How much do the electrons of Cs³⁺ repel?

The caesium ion Cs³⁺ has 52 electrons and a fixed nucleus, with H = Σᵢ(−½∇ᵢ² − 55/rᵢ) + W (continuum, nonrelativistic, atomic units), where W sums 1/rᵢⱼ over 1326 pairs. Bound ⟨W⟩ and ⟨Σ1/rᵢ⟩ in an exact ground state, of energy E.

Bounds are rounded outwards (lower ones down, upper ones up). The gap and percentages come from the printed numbers.

The Hartree–Fock determinant [Kr] 4d¹⁰ 5s² 5p⁴ ³P gives E ≤ −7551. So for any number t, a lower bound L on H + tW gives, in the ground state, t⟨W⟩ ≥ L − E ≥ L + 7551. Smearing the 52 electrons to Gaussians of width s lowers their repulsion, and their difference from a screening charge (charges q shaped like exp(−r²/a²)) has a positive Coulomb energy. Dropping that square gives Onsager's inequality W ≥ Σᵢu(rᵢ) − D, with u(r) = maxₛ[Σq erf(r/√(a² + s²))/r − 1/(√(2π)s)] and D = ΣΣqq′/√(π(a² + a′²)). That leaves independent electrons, whose lowest levels we add up. At t = 0, (q, a) = (2.1, 0.029), (7.4, 0.092), (18.5, 0.25), (22.8, 0.82) gives D ≤ 2884.80 (the unrounded sum of self-energies near 60.7, 237, 546, 253 and cross terms near 182, 174, 65.8, 580, 231, 555). At a few radii, with one term for each Gaussian and the smeared electron's self-energy last, adding the terms as rounded:

r | best s | u(r) | screened charge 55 − ru
0.03 | 0.023 | 52 + 85 + 83 + 31 − 17 = 234 | 48.0
0.1 | 0.044 | 20.8 + 61.8 + 78.2 + 31.2 − 9.1 = 182.9 | 36.7
0.3 | 0.10 | 7.0 + 24.6 + 54.6 + 29.8 − 4.0 = 112.0 | 21.4
1 | 0.33 | 2.10 + 7.40 + 18.49 + 20.30 − 1.21 = 47.08 | 7.9
3 | 1.3 | 0.70 + 2.46 + 6.16 + 7.56 − 0.31 = 16.57 | 5.3

Lower bounds on the filled levels of −½∇² − 55/r + u are 1s² −1276.64, 2s² −199.25, 2p⁶ −189.04, 3s² −43.55, 3p⁶ −39.00, 3d¹⁰ −30.28, 4s² −9.76, 4p⁶ −8.05, 4d¹⁰ −5.01, 5s² −2.55, 5p⁴ −2.09, so E ≥ −4841.30 − 2884.80 ≥ −7727. That gap, 176 or 2.3% of the upper bound's size, gets divided by t, so t can't be small, while a large t distorts the atom.

The ground state's kinetic energy is |E| (virial theorem), so rescaling it gives the sharper 2|E| − t⟨W⟩ ≤ 2√(|E||L|). As |E| − √(|E||L|) grows with |E| here, 7551 may stand for |E|. The table shows both versions.

t | L | ⟨W⟩, plain | ⟨W⟩, rescaled
−1 | −11344 | ≤ 3793 | ≤ 3409
−0.95 | −11124 | ≤ 3762 | ≤ 3398
−0.7 | −10081 | ≤ 3615 | ≤ 3354
−0.5 | −9320 | ≤ 3538 | ≤ 3352
−0.3 | −8625 | ≤ 3580 | ≤ 3462
−0.2 | −8304 | ≤ 3765 | ≤ 3676
−0.1 | −8003 | ≤ 4520 | ≤ 4455
0.1 | −7471 | ≥ 800 | ≥ 802
0.2 | −7238 | ≥ 1565 | ≥ 1581
0.3 | −7030 | ≥ 1736 | ≥ 1767
0.5 | −6674 | ≥ 1754 | ≥ 1808
0.7 | −6384 | ≥ 1667 | ≥ 1737
1 | −6040 | ≥ 1511 | ≥ 1595

At t = −0.5, with u and D multiplied by 0.5, (q, a) = (1.7, 0.026), (5.9, 0.075), (15.3, 0.18), (29.1, 0.44) gives 0.5D ≤ 1979.95 (the unrounded sum of self-energies near 22.2, 92.6, 259, 384 and cross terms near 71.3, 80.7, 63.3, 261, 217, 528) and, per electron, the lower bounds 1s² −1373.43, 2s² −270.79, 2p⁶ −264.82, 3s² −92.03, 3p⁶ −88.98, 3d¹⁰ −83.17, 4s² −42.18, 4p⁶ −40.68, 4d¹⁰ −37.88, 4f⁶ −34.16, so H + tW ≥ −7339.20 − 1979.95 ≥ −9320. Hence ⟨W⟩ ≤ 2(7551 − √(7551 × 9320))/(−0.5) ≤ 3352.

At t = 0.5, with u and D multiplied by 1.5, (q, a) = (2, 0.03), (7.3, 0.093), (18.1, 0.3), (10.3, 1.1) gives 1.5D ≤ 2725.75 (the unrounded sum of self-energies near 79.8, 343, 653, 57.7 and cross terms near 253, 203, 31.7, 712, 115, 277) and, per electron, the lower bounds 1s² −1220.67, 2s² −163.62, 2p⁶ −150.16, 3s² −24.76, 3p⁶ −19.63, 3d¹⁰ −10.04, 4s² −2.25, 4p⁶ −0.96, 16 at the edge of the continuum −0.01, so H + tW ≥ −3947.66 − 2725.75 ≥ −6674. Hence ⟨W⟩ ≥ 2(7551 − √(7551 × 6674))/0.5 ≥ 1808.

So 1808 ≤ ⟨W⟩ ≤ 3352, around the determinant's 2747. The width is 56% of that value and 8.8 times the energy gap, and rescaling removed 13% of the plain interval. The virial theorem also gives 55⟨Σ1/rᵢ⟩ = ⟨W⟩ + 2|E|, so ⟨Σ1/rᵢ⟩ is between (1808 + 15102)/55 ≥ 307 and (3352 + 15454)/55 ≤ 342. The determinant has 2 × 54.5 + 2 × 12.6 + 6 × 12.6 + 2 × 4.6 + 6 × 4.5 + 10 × 4.4 + 2 × 1.9 + 6 × 1.8 + 10 × 1.6 + 2 × 0.7 + 4 × 0.7 ≈ 325, subshell by subshell. The ratio of repulsion to nuclear attraction, ⟨W⟩/(⟨W⟩ + 2|E|), lies between 0.104 and 0.182.